Zero-point energy of ²⁸Si¹⁹F from local energies

The ²Π state of ²⁸Si¹⁹F, not rotating and with electron spin ignored, is modelled in cm⁻¹ on the whole line by

H = −4.827 d²/dx² + V, V = 38340y² − 1700y³ + 4100y⁴, y = 1 − e⁻ˣ < 1.

Here x = 1.8(r − 1.612) for a bond length r in Å, and the reduced mass 11.315 u gives the kinetic coefficient K = 4.827. V was fitted to CCSD(T)/def2-TZVPP energies from 1.41 to 1.97 Å (rms error 5 cm⁻¹ about its unrounded minimum) and made to keep a single well outside that range; the rounded numbers define H.

Enclose the lowest eigenvalue E₀, and test the spectroscopic formulas for ²⁸Si¹⁹F against it. All claims are about this model, not about experiment.

Bounds, including any figure marked "at least", are rounded outwards (lower ones down, upper ones up). Slacks and percentages come from the printed numbers.

Expanding, V = 38340(x² − 1.044x³ + 0.7568x⁴ + …). Perturbation theory then gives levels Y₀₀ + ωₑ(v + ½) − ωₑxₑ(v + ½)², with ωₑ = 2√(4.827·38340) = 860.38870, ωₑxₑ = 4.39155 and Dunham's constant Y₀₀ = 0.21825.

A Morse curve D(y − η)² has levels (2v + 1)√(KD)(1 − η) − K(v + ½)². With D = 38200 and η = 0.0001, V minus that curve is about −0.000382 + 7.64y + 140y² − 1700y³ + 4100y⁴, which is at least −0.09 (lowest at y = −0.020). So

E₀ ≥ √(4.827·38200)·0.9999 − 4.827/4 − 0.09 ≥ 428.06.

For A = d/dx + W(y), H = K A†A + U with U = V − KW² + K(1 − y)dW/dy, so E₀ ≥ min U. A linear W repeats the Morse comparison. A term wy² in W would cancel the −1700y³ at w ≈ −1.97, and keeps U bounded below for |w| < √(4100/4.827) = 29.1. Take

W = −0.5221 + 89.19y − 1.97y²,
U ≈ 429.204 + 0.01061y − 49y² − 3.751y³ + 4081y⁴.

U has minima 429.058 at y = −0.077 and 429.056 at y = 0.078, so E₀ ≥ 429.05. That removes 79% of the Morse bound's slack. It is still 0.26 under the best upper bound below, 429.3121919. In an uncertified grid solution the discarded K⟨A†A⟩ accounts for 0.00040 cm⁻¹, and the rest is the mean of U above the bound.

From above, take φ = exp(−88.77x − 89.3e⁻ˣ). Integrating by parts, 178.6⟨yⁿ⁺¹⟩ = (1.06 − n)⟨yⁿ⟩ + n⟨yⁿ⁻¹⟩, so ⟨y⟩ = 0.005935, ⟨y²⟩ = 0.0056010980, ⟨y³⟩ = 3.698×10⁻⁵ and ⟨y⁴⟩ = 9.3682×10⁻⁵. The kinetic energy is 4.827·88.77/2, and

E₀ ≤ ⟨H⟩ ≈ 214.24640 + 214.74610 − 0.06287 + 0.38409, at most 429.3138.

The local energy Hφ/φ ≈ 429.695 + 25.86y − 152.9y² − 1700y³ + 4100y⁴ has variance σ² = 4.1994. Also V ≥ 38200y² − 2, which puts E₁ above 1275. Temple's inequality, E₀ ≥ ⟨H⟩ − σ²/(E₁ − ⟨H⟩), then lowers ⟨H⟩ by 4.1994/(1275 − 429.3138) ≈ 0.00497, to E₀ ≥ 429.3087.

Now multiply φ by a polynomial F(y). Any positive ψ gives Barta's bound E₀ ≥ min Hψ/ψ, which is the factorization with W = −ψ′/ψ; a linear program chooses F for it. Temple's bound uses the F of lowest energy (Ritz's). Each slack is the distance below 429.3121919, relative to the anharmonic shift |E₀ − ωₑ/2| = 0.882.

degree ≤ | Barta | slack | Temple | slack | Ritz (upper) | time
0 | 408.65 | 2340% | 429.3087 | 0.40% | 429.3138 | 200 ms
2 | 427.62 | 192% | 429.3088 | 0.38% | 429.3137 | 400 ms
4 | 429.10 | 24% | 429.3121874 | 0.00051% | 429.3121929 | 500 ms
6 | 429.3100 | 0.25% | 429.3121918 | 1.1×10⁻⁵% | 429.3121919 | 800 ms
8 | 429.31203 | 0.018% | 429.3121918 | 1.1×10⁻⁵% | 429.3121919 | 1.4 s

Barta's certificate for degree ≤ 4 is F = 1 − 0.0079y + 0.051y² + 0.694y³ + 0.28y⁴. Its local energy dips to 429.110 at y = −0.074 and 429.109 at y = 0.073, while φ has an rms width of 0.075 in y. Sturm's theorem shows that neither F nor (H − 429.1)(Fφ)/φ has a root with y ≤ 1.

Barta's bound passes Temple's for φ alone at degree 6. For ²⁸Si¹⁹F the best enclosure is 429.3121918 ≤ E₀ ≤ 429.3121919 cm⁻¹. Hence ωₑ/2 = 430.194 is too high by at least 0.88, ωₑ/2 − ωₑxₑ/4 = 429.096 is too low by at least 0.21 and ωₑ/2 − ωₑxₑ/4 + Y₀₀ = 429.31471 is too high by at least 0.0025.

Gaps and ratios use the printed bounds unless stated. Intermediate decimals and uncertified values are each rounded from full precision. The final lower bound is the table's at degree 6, and the worked certificates are lower rungs.